The dipole polarizability of a harmonic well with a repulsive 1/r² core, in two dimensions

One particle moves in the 2D continuum with H = −½∇² + V and V = 1/(2r²) + r²/2. The positive function ψ = r exp(−r²/2) solves Hψ = Eψ with E = 2, and so is the ground state. For W = r cos φ, bound α = 2⟨Wψ|(H − E)⁻¹|Wψ⟩/⟨ψ|ψ⟩ from both sides, using only averages in ψ. Bounds are rounded outwards. Widths are taken from the printed bounds; other table entries, intermediate steps and diagnostics use unrounded values.

As an exception, percentages come from the printed numbers.

The density ψ² has ⟨r²⟩ = 2 and ⟨r⁴⟩ = 6. With u = rψ′/ψ, ⟨u²⟩ = 3, ⟨u²r²⟩ = 14 and ⟨u²r⁴⟩ = 78, and by parts ⟨2urᵏ⟩ = −(k + 2)⟨rᵏ⟩. The angular factor Y = cos φ has mean square 1/2, and −r²∇²Y = Y.

For a trial response Fψ, the energy above E is ½⟨|∇F|²⟩, so Hylleraas's principle reads α ≥ ⟨4FW − |∇F|²⟩. With F = f(r)Y this is (1/2)⟨4fr − f′² − f²/r²⟩. The best multiple of r gives Kirkwood's α ≥ (1/2)×4²/2 = 4. Adding r³ gives the matrix [2, 8; 8, 60] and source v = (4, 12), so f = 18r/7 − r³/7 and α ≥ (1/2)×(60/7) = 30/7 ≈ 4.2857.

From above, take any flow J that carries the induced charge, −∇·(ψ²J) = 2ψ²W. Then ⟨4FW − |∇F|²⟩ = ⟨|J|² − |J − ∇F|²⟩, so α ≤ ⟨|J|²⟩ (Thomson's principle), with no need for a gap. For J = aY r̂ + br∇Y, any a(r) fixes b = 2r² + ra′ + (1 + 2u)a, and α ≤ (1/2)⟨a² + b²⟩. A purely angular flow gives α ≤ 2⟨r⁴⟩ = 12. For a = c, the bound is (1/2)[24 − 2×12c + Bc²], with B = 4×3 − 2 = 10. At c = 6/5 it is α ≤ 24/5 = 4.8. Two terms have B = [10, 32; 32, 156] and the source 3v, so a = 90/67 − 3r²/67 and α ≤ 318/67 ≈ 4.7463.

With n terms on each side (powers 1, 3, 5, 7, … in f, and one lower in a):
n | ms | α ≥ | α ≤ | width/α
1 | 1 | 4.00 | 4.80 | 17%
2 | 2 | 4.28 | 4.75 | 10%
3 | 3 | 4.41 | 4.73 | 6.9%
4 | 5 | 4.48 | 4.72 | 5.2%
6 | 16 | 4.55 | 4.70 | 3.2%
8 | 26 | 4.59 | 4.70 | 2.4%
12 | 73 | 4.625 | 4.686 | 1.3%

Before rounding, the width is exactly ⟨|J − ∇F|²⟩. Kirkwood's value, 4, is 14% too low. Read backwards with the last row, Unsöld's α ≤ 2⟨W²⟩/Δ limits the gap Δ from E to this channel's spectrum to at most 0.4325.